Enclosing the natural occupation numbers of nitrate

Nitrate, NO₃⁻, is trigonal planar, in the yz plane with one bond along z. It has N–O = 1.25 Å. Ĥ is the Coulomb Hamiltonian of 24 electrons (8 more are frozen) in 14 orbitals: 3a₁′² 2e′⁴ 4a₁′² 1a₂″² 3e′⁴ 4e′⁴ 1e″⁴ 1a₂′² of Hartree–Fock (RHF) in aug-cc-pVDZ, and the lowest 2 of the 4 virtual combinations closest to the STO-3G space. Its rounded integrals define a finite-basis problem, not the continuum one. Energies are in mEh, with totals counted from E(RHF) = −278.975 Eh. The Fock levels are 3a₁′ −1409 (54% on O), 2e′ −1151 (71% on O), 4a₁′ −643 (86% on O), 1a₂″ −517 (51% on N), 3e′ −516 (78% on O), 4e′ −296 (99% on O), 1e″ −243 (100% on O), 1a₂′ −227 (100% on O), 2a₂″ 399 (51% on O) and 5a₁′ 770 (60% on O). Percentages are uncertified weights of orbitals on sets of like atoms and, below, of vectors in excitations i → a of the RHF determinant (only the largest are listed).

ψ is the lowest of 861 ¹A₁ states (in C₂v), and n₁ ≥ … ≥ n₁₄ are the eigenvalues of its spin-summed one-electron density matrix. Given sharp floors L under its energy and β under the next level, bound them from the energies E and occupations of trial states φ: Ritz vectors in the Hartree–Fock determinant's Krylov spaces. Bounds are rounded outwards. Widths are taken from the printed bounds; other table entries, intermediate steps and diagnostics use unrounded values.

As an exception, sums of occupations come from their rounded bounds. The margin (±) from Weyl's inequality is rounded up.

The second ¹A₁ level (83% 1e″ → 2a₂″), rounded down, is β = 266. A verified Cholesky factorization of Ĥ − β plus a rank-one term proves that only ψ lies below it (this step needs the whole matrix, and is not timed below). A converged Temple bound gives L ≈ −69.899. By Eckart, the angle between φ and ψ has sin²θ ≤ (E − L)/(β − L). Half of any orbital's occupation is a probability, sin²α, and no measurement separates two states by more than their angle, so α moves by at most θ. By min–max this holds for each n_k.

Krylov 4 lies 1.1580 above L, so θ ≤ arcsin √(1.1580/335.899) ≈ 0.05875. Its n₁₃ = 0.0616 has α = 0.1764, so ψ's lies between 2 sin²(0.1764 − θ) and 2 sin²(0.1764 + θ), in [0.027, 0.109]. Its n₁₂ = 1.9800 has α = 1.4706, so ψ's lies between 2 sin²(1.4706 − θ) and 2 sin²(1.4706 + θ), in [1.949, 1.997]. Weyl's inequality with the trace distance gives only n₁₃ = 0.0616 ± 0.118, which does not even prove it positive. The last column divides by the uncertified true n₁₃ = 0.0678.
φ | dimension | ms to find φ | E − L | θ ≤ | true θ (uncertified) | n₁₂ of φ | of ψ | n₁₃ of φ | of ψ | width/n₁₃
RHF | 1 | <0.1 | 69.9 | 0.474 | 0.22 | 2 | [1.583, 2] | 0 | [0, 0.417] | 6.2
Krylov 2 | 2 | 1 | 12.7 | 0.196 | 0.11 | 1.9885 | [1.856, 2] | 0.0289 | [0, 0.194] | 2.9
Krylov 4 | 4 | 2 | 1.16 | 0.0588 | 0.038 | 1.9800 | [1.949, 1.997] | 0.0616 | [0.027, 0.109] | 1.2
Krylov 6 | 6 | 2 | 0.150 | 0.0212 | 0.013 | 1.9763 | [1.966, 1.985] | 0.0677 | [0.053, 0.084] | 0.46
Krylov 8 | 8 | 3 | 0.0101 | 0.00548 | 0.0027 | 1.9757 | [1.9732, 1.9781] | 0.0678 | [0.0639, 0.0719] | 0.12

With Krylov 8's θ ≤ 0.00548:
occupation | φ's natural orbital | in φ | α | in ψ
n₁, n₂ | 57% 4e′ | 1.9999 | 1.5640 | [1.99969, 2]
n₃ | 100% 1a₂′ | 1.9998 | 1.5621 | [1.99959, 1.99998]
n₄ | 66% 3a₁′ | 1.9997 | 1.5589 | [1.99939, 1.99992]
n₅, n₆ | 64% 2e′ | 1.9997 | 1.5577 | [1.99931, 1.99989]
n₇ | 66% 4a₁′ | 1.9918 | 1.5066 | [1.9903, 1.9932]
n₈, n₉ | 42% 4e′ | 1.9904 | 1.5016 | [1.9888, 1.9919]
n₁₀ | 100% 1a₂″ | 1.9820 | 1.4759 | [1.9799, 1.9841]
n₁₁, n₁₂ | 100% 1e″ | 1.9757 | 1.4603 | [1.9732, 1.9781]
n₁₃ | 100% 2a₂″ | 0.0678 | 0.1852 | [0.0639, 0.0719]
n₁₄ | 100% 5a₁′ | 0.0274 | 0.1173 | [0.0249, 0.0301]

The weak occupations, from n₁₃ on, add up to [0.088, 0.102], while 24 less the others gives [0.083, 0.109]. Between 0.02 and 1.98, a common rule for choosing active orbitals, lie n₁₁ to n₁₄, and n₁₀ remains undecided. Lowering L by 0.1 would widen n₁₃ to [0.055, 0.082], by 1 to [0.033, 0.113] and by 10 to [0.0004, 0.2432].

Varying N–O, with new orbitals, Krylov 8 gives:
N–O | E − L | β − L | θ ≤ | n₁₂ of φ | of ψ | n₁₃ of φ | of ψ
1.10 Å | 0.00382 | 480 | 0.00283 | 1.9851 (1e″) | [1.9840, 1.9861] | 0.0404 (2a₂″) | [0.0388, 0.0421]
1.25 Å | 0.0101 | 336 | 0.00548 | 1.9757 (1e″) | [1.9732, 1.9781] | 0.0678 (2a₂″) | [0.0639, 0.0719]
1.50 Å | 0.0698 | 190 | 0.0192 | 1.9577 (1a₂″) | [1.945, 1.968] | 0.1177 (2a₂″) | [0.100, 0.137]
1.70 Å | 0.188 | 149 | 0.0355 | 1.9627 (4e′) | [1.941, 1.980] | 0.1070 (2a₂″) | [0.077, 0.142]
2.00 Å | 0.0547 | 189 | 0.0170 | 1.9776 (4a₁′) | [1.969, 1.985] | 0.0500 (2a₂″) | [0.039, 0.062]

So n₁₃ rises at each step up to 1.50 Å.